Ground-state bootstrap of a Kerr oscillator with three- and four-photon driving

A bosonic mode a has, with no cut-off on the number of quanta,
  H = a†²a² − a†a − (a†³ + a³) − 0.1(a†⁴ + a⁴).
Bound its lowest eigenvalue E₀ on both sides.

Bounds, including derived ones, are rounded outwards (lower ones down, upper ones up). Widths and growth factors come from the printed numbers.

Means are taken in a ground state, averaged over complex conjugation, so they are real. The equation of motion is
  [a, H] = −0.4a†³ + 2a†a² − 3a†² − a
For y(m, n) = ⟨a†ᵐaⁿ⟩, stationarity is the recursion
  0.4n y(m + 3, n − 1) + 2(m − n) y(m + 1, n + 1) − 0.4m y(m − 1, n + 3) + 3n y(m + 2, n − 1) − 3m y(m − 1, n + 2) + 0.6n(n − 1) y(m + 2, n − 2) + (m − n)(m + n − 2) y(m, n) − 0.6m(m − 1) y(m − 2, n + 2) + 3n(n − 1) y(m + 1, n − 2) − 3m(m − 1) y(m − 2, n + 1) + 0.4n(n − 2)(n − 1) y(m + 1, n − 3) − 0.4m(m − 2)(m − 1) y(m − 3, n + 1) + n(n − 2)(n − 1) y(m, n − 3) − m(m − 2)(m − 1) y(m − 3, n) + 0.1n(n − 3)(n − 2)(n − 1) y(m, n − 4) − 0.1m(m − 3)(m − 2)(m − 1) y(m − 4, n) = 0
Some of its first cases, as ⟨[O, H]⟩ = 0, are
  O = a: −0.4⟨a³⟩ + 2⟨a†a²⟩ − 3⟨a²⟩ − ⟨a⟩ = 0
  O = a²: 3.2⟨a†a³⟩ − 6⟨a†a²⟩ − 1.2⟨a²⟩ − 6⟨a⟩ = 0
  O = a†a²: 0.4⟨a⁵⟩ − 0.8⟨a†a⁴⟩ + 2⟨a†²a³⟩ + 3⟨a⁴⟩ − 6⟨a†a³⟩ − 1.2⟨a³⟩ + ⟨a†a²⟩ − 6⟨a²⟩ = 0
  O = a³: 6⟨a†a⁴⟩ − 1.2⟨a†²a³⟩ − 9⟨a†²a²⟩ + 3⟨a³⟩ − 3.6⟨a†a²⟩ − 18⟨a†a⟩ − 2.4⟨a⟩ − 6 = 0
No operator lowers the ground energy, so ⟨O†[H, O]⟩ ≥ 0:
  O = a: 0.4⟨a⁴⟩ − 2⟨a†²a²⟩ + 3⟨a³⟩ + ⟨a†a⟩ ≥ 0
  O = a†: −0.4⟨a⁴⟩ + 2⟨a†²a²⟩ − 3⟨a³⟩ + 3⟨a†a⟩ − 1 ≥ 0
  O = a†a: 1.6⟨a⁴⟩ + 9⟨a³⟩ ≥ 0
  O = a²: 0.8⟨a†a⁵⟩ − 4⟨a†³a³⟩ + 6⟨a†a⁴⟩ + 1.2⟨a⁴⟩ + 6⟨a³⟩ ≥ 0
  O = a†²: −0.8⟨a†a⁵⟩ + 4⟨a†³a³⟩ − 6⟨a†a⁴⟩ − 2.8⟨a⁴⟩ + 24⟨a†²a²⟩ − 18⟨a³⟩ + 24⟨a†a⟩ ≥ 0

For a short certificate, H equals −9.5 + v†Gv, where the positive pivots of G's Gaussian elimination show that it is a sum of squares:
  v = (a², a†a, a†², a, a†, 1), G = [0.56136, 0.1576, −0.1, −0.1206, −0.9184, −0.5885; 0.1576, 0.3687, −0.1576, 0.2222, −0.2694, −1.692; −0.1, −0.1576, 0.06994, −0.0816, 0.1678, 0.7151; −0.1206, 0.2222, −0.0816, 0.23054, 0.1886, −1.082; −0.9184, −0.2694, 0.1678, 0.1886, 1.505, 1.0158; −0.5885, −1.692, 0.7151, −1.082, 1.0158, 7.85512], pivots ≈ 0.56, 0.32, 4.2×10⁻⁴, 7.7×10⁻⁴, 0.0014, 0.045
So E₀ ≥ −9.5.

By themselves, squares O†O with O above degree 2 add nothing, since their leading terms can't cancel. They count in the rows that impose both ⟨O†O⟩ ≥ 0 and ⟨O†[H, O]⟩ ≥ 0. The table has the least and greatest ⟨H⟩ that the constraints allow, for all O up to a degree, from exactly checked semidefinite duals. The width between them is relative to 1.31, the best upper bound's gain over the best coherent state, whose energy is about −7.407.

constraints | free moments | lower | upper | width | seconds
squares only | 8 | −9.44 | none | — | 0.02
both, degree 2 | 9 | −9.44 | −1.03 | 6.4 | 0.03
both, degree 3 | 12 | −8.809 | −2.25 | 5.0 | 0.06
both, degree 4 | 15 | −8.71977 | −4.48 | 3.2 | 0.1
both, degree 5 | 18 | −8.71953188 | −8.59 | 0.099 | 0.2
both, degree 6 | 21 | −8.71953176 | −8.71953170 | 4.6×10⁻⁸ | 0.6

A trial state with 70 oscillator states gives E₀ ≤ −8.71953175. With constraints left out at degree 5, each bound's distance from the opposite end of the best interval, [−8.71953176, −8.71953175], grows by the factor in brackets:

restriction | lower | upper
O above degree 2 only annihilates | −9.24 (×4.0×10⁶) | −1.24 (×58)
O above degree 2 has at most one creation operator | −9.16 (×3.4×10⁶) | −1.61 (×55)
⟨O†[H, O]⟩ ≥ 0 only to degree 4, stationarity kept | −8.71953197 (×1.7) | −8.26 (×3.5)
⟨O†O⟩ only to degree 4 | −8.7195339 (×17) | −8.42 (×2.3)

With ⟨H⟩ at most the trial state's energy, the constraints bound other means, beside uncertified values.

mean of | certified at degree 5 | an optimum with squares only
a†a | [4.60671, 4.60672] | 4.74
a†²a² | [24.53470, 24.53472] | 20.82
a† + a | [4.25486, 4.25487] | 2.47
a†² + a² | [9.58124, 9.58125] | 4.86

The best coherent state, rounded to a = 2.2, gives E₀ ≤ −7.395. The ratio ⟨a†²a²⟩/⟨a†a⟩² is in [1.1561, 1.1562], so the quanta are bunched. The variance of i(a† − a) is in [0.6321, 0.6322], below the vacuum's 1.